Ranking five arrangements of two electrons on charges 1/2, 3/2 and 1/2 at R = 3 bohr

Two electrons move in the continuum around fixed charges Z = 3/2, 1/2 and 1/2. In atomic units Ĥ is the sum of h = −∇²/2 − ΣZ/r for each electron and the Coulomb energies among the electrons and among the centres. With R = 3, the shapes are:
(a) X(1), X(2) and X(3) lie on a line in that order, with spacing R, with charges (1/2, 3/2, 1/2) (D∞h)
(b) X(1), X(2) and X(3) lie on a line in that order, with spacing R, with charges (3/2, 1/2, 1/2) (C∞v)
(c) X(1) and X(3) are each a distance R from X(2), at an angle of 90°, with charges (1/2, 3/2, 1/2) (C2v, in the yz plane)
(d) X(1) and X(3) are each a distance R from X(2), at an angle of 120°, with charges (1/2, 3/2, 1/2) (C2v, in the yz plane)
(e) X(1), X(2) and X(3) form an equilateral triangle of side R, with charges (3/2, 1/2, 1/2) (C2v, in the yz plane)
How are their lowest singlets and triplets ordered?

Bounds are rounded outwards (lower ones down, upper ones up). Widths come from the printed bounds.

Each shape's own Coulomb energy, and certified bounds on its lowest one-electron levels, are:

shape | centres' energy | lower bounds on the levels of h
(a) | 2·(3/4)/3 + (1/4)/6 ≈ 0.542 | 1σg −1.4592, 1σu −0.6782, 2σg −0.5989
(b) | (1/4)/3 + (3/4)/3 + (3/4)/6 ≈ 0.458 | 1σ −1.3783, 2σ −0.6976, 1π −0.5035
(c) | 2·(3/4)/3 + (1/4)/4.243 ≈ 0.559 | 1a₁ −1.4617, 2a₁ −0.6962, 1b₂ −0.6525
(d) | 2·(3/4)/3 + (1/4)/5.196 ≈ 0.548 | 1a₁ −1.4604, 1b₂ −0.6680, 2a₁ −0.6507
(e) | (1/4)/3 + 2·(3/4)/3 ≈ 0.583 | 1a₁ −1.4638, 2a₁ −0.7581, 1b₂ −0.6255

The electrons' repulsion is positive, so filling those levels gives a lower bound, called bare. Bazley's bound restores part of the repulsion, by the Cauchy–Schwarz inequality 1/r₁₂ ≥ (Q r₁₂ Q)⁻¹ on a set Q of orbital pairs. Correlated Gaussians give the upper bound. If that lies below Bazley's bound ρ on the next level of the same symmetry (or a later one, if several are treated together), their residual, weighted by the inverse kinetic energy, gives a third lower bound (Temple and Lehmann). The lowest singlet has no node and so is totally symmetric, while for other spins the lower bounds are taken over every symmetry and Gaussians are tried in the likeliest. The leading configurations' weights are uncertified. Energies below include the centres' own, unrounded. Each enclosure's width is divided by the difference between the table's highest and lowest upper bounds, and braces group overlapping enclosures.

singlet | lowest found | bare | Bazley | best enclosure | width
(a) | ¹Σg⁺ (1σg)² 85% | −2.377 | −1.629 | [−1.59323536, −1.59322873] | 0.0098%
(b) | ¹Σ⁺ (1σ)² 80% | −2.299 | −1.565 | [−1.52587922, −1.52586986] | 0.014%
(c) | ¹A₁ (1a₁)² 84% | −2.365 | −1.617 | [−1.58701707, −1.58701319] | 0.0058%
(d) | ¹A₁ (1a₁)² 85% | −2.373 | −1.629 | [−1.59133410, −1.59133103] | 0.0046%
(e) | ¹A₁ (1a₁)² 82% | −2.345 | −1.610 | [−1.57404093, −1.57403446] | 0.0096%

So (a) < (d) < (c) < (e) < (b), with (a) the lowest of these by at least 0.00189463. Of 10 comparisons with the upper bounds, the bare bounds settle 0, Bazley's 4 and the best 10. Without the centres' energy the order is (e) < (c) < (d) < (a) < (b).

triplet | lowest found | bare | Bazley | best enclosure | width
(a) | ³Σu⁺ 1σg 1σu 91% | −1.596 | −1.261 | [−1.25838835, −1.25838028] | 0.0088%
(b) | ³Σ⁺ 1σ 2σ 85% | −1.618 | −1.340 | [−1.3374579, −1.3374296] | 0.031%
(c) | ³A₁ 1a₁ 2a₁ 91% | −1.599 | −1.274 | [−1.2707879, −1.2707605] | 0.030%
(d) | ³B₂ 1a₁ 1b₂ 91% | −1.581 | −1.249 | [−1.2457624, −1.2457439] | 0.020%
(e) | ³A₁ 1a₁ 2a₁ 94% | −1.639 | −1.309 | [−1.3050710, −1.3050555] | 0.017%

So (b) < (e) < (c) < (a) < (d), with (b) the lowest of these by at least 0.0323586. Of 10 comparisons with the upper bounds, the bare bounds settle 0, Bazley's 10 and the best 10. Without the centres' energy the order is (e) < (c) < (a) < (b) < (d).